Three strictly correlated electrons in a dot of 12 squares

In the continuous plane, the density ρ is constant on unit squares, listed with their lowest corners: A (2,0) 0.2, B (3,0) 0.1, C (1,1) 0.9, D (2,1) 0.3, E (3,1) 0.2, F (0,2) 0.2, G (1,2) 0.3, H (2,2) 0.2, J (3,2) 0.2, K (1,3) 0.2, L (2,3) 0.1, M (2,4) 0.1. Pairs at distance d repel with w = 1/d. V is the least mean repulsion of any plan, a joint distribution of the 3 positions with density ρ.

Bounds on V are rounded outwards (lower ones down, upper ones up). Gaps come from the printed numbers.

With ∫rρ = (6.2, 6) and ∫r²ρ = 30.000, the mean d² of a pair is at most (30.000 − 74.44/3) ≈ 5.187, which would need a fixed centre of mass. As w is falling and convex in d², V ≥ 1.317.

A plan on cell centres becomes a continuous one, with the same distances, when all particles slide together across their cells. This one gives V ≤ 1.726:
probability | cells | d² | repulsion, rounded
0.1 | ACH | 2, 4, 2 | 0.707 + 0.500 + 0.707 = 1.914
0.1 | ACL | 2, 9, 5 | 0.707 + 0.333 + 0.447 = 1.487
0.1 | BCH | 5, 5, 2 | 0.447 + 0.447 + 0.707 = 1.601
0.2 | CDK | 1, 4, 5 | 1.000 + 0.500 + 0.447 = 1.947
0.2 | CEG | 4, 1, 5 | 0.500 + 1.000 + 0.447 = 1.947
0.2 | CFJ | 2, 5, 9 | 0.707 + 0.447 + 0.333 = 1.487
0.1 | DGM | 2, 9, 5 | 0.707 + 0.333 + 0.447 = 1.487

For a lower bound, take any plan and round each coordinate up or down at random, independently and without bias, to a mesh of spacing h. That adds a variance of h²/6 on average, so if w″ ≤ κ the repulsion rises by at most κh²/6 for each pair and axis, or κh² in all. Lowering 1/d to (3c² − d²)/(2c³) for d < c makes κ = 2/c³. Whatever the plan, each cell's weight goes equally to its corners, giving node occupations m. So for any potential u on the nodes, the rounded plan costs at least the mesh bound, Σmu + min(repulsion − Σu), minimized over all their configurations. For h = 1 and c = 2.2, with an optimal u rounded:
y = 0, x = 2, 3, 4: m = 0.05, 0.075, 0.025; u = 0.318, 0.242, 0.075
y = 1, x = 1, 2, 3, 4: m = 0.225, 0.35, 0.2, 0.075; u = 0.496, 0.59, 0.466, 0.212
y = 2, x = 0, 1, 2, 3, 4: m = 0.05, 0.35, 0.425, 0.225, 0.1; u = 0.318, 0.59, 0.718, 0.548, 0.276
y = 3, x = 0, 1, 2, 3, 4: m = 0.05, 0.175, 0.2, 0.125, 0.05; u = 0.242, 0.466, 0.548, 0.424, 0.199
y = 4, x = 1, 2, 3: m = 0.05, 0.1, 0.05; u = 0.212, 0.276, 0.199
y = 5, x = 2, 3: m = 0.025, 0.025; u = 0.032, 0
Rounded down, Σmu is 1.4567 and the minimum is −0.1224, with particles at (3, 0), (1, 2) and (2, 3).

Finer meshes, with upper bounds from sliding plans across cells of side h (the best of which stands for V in gap/V), give
h | nodes | c | mesh bound | κh², rounded up | V ≥ | V ≤ | gap/V | time
1 | 22 | 2.2 | 1.334 | 0.188 | 1.146 | 1.726 | 38% | 0.02 s
1/2 | 67 | 1.8 | 1.445 | 0.086 | 1.359 | 1.573 | 14% | 0.05 s
1/3 | 136 | 1.6 | 1.488 | 0.055 | 1.433 | 1.548 | 7.5% | 0.4 s
1/4 | 229 | 1.6 | 1.493 | 0.031 | 1.462 | 1.541 | 5.1% | 1 s
1/6 | 487 | 1.5 | 1.509 | 0.017 | 1.492 | 1.536 | 2.9% | 15 s

Averages over the finest plan (uncertified):
one electron in | the others' centre | nearest neighbour
A, around (2.5, 0.5) | (1.9, 2.5) | 1.7
B, around (3.5, 0.5) | (1.6, 2.1) | 2.2
C, around (1.5, 1.5) | (2.3, 2.2) | 1.5
D, around (2.5, 1.5) | (1.7, 2.6) | 1.5
E, around (3.5, 1.5) | (1.5, 2.1) | 1.9
F, around (0.5, 2.5) | (2.6, 1.8) | 1.7
G, around (1.5, 2.5) | (2.6, 1.7) | 1.5
H, around (2.5, 2.5) | (1.8, 1.4) | 1.5
J, around (3.5, 2.5) | (1.4, 1.9) | 2.0
K, around (1.5, 3.5) | (2.2, 1.4) | 2.0
L, around (2.5, 3.5) | (1.9, 1.4) | 2.0
M, around (2.5, 4.5) | (1.8, 1.6) | 2.7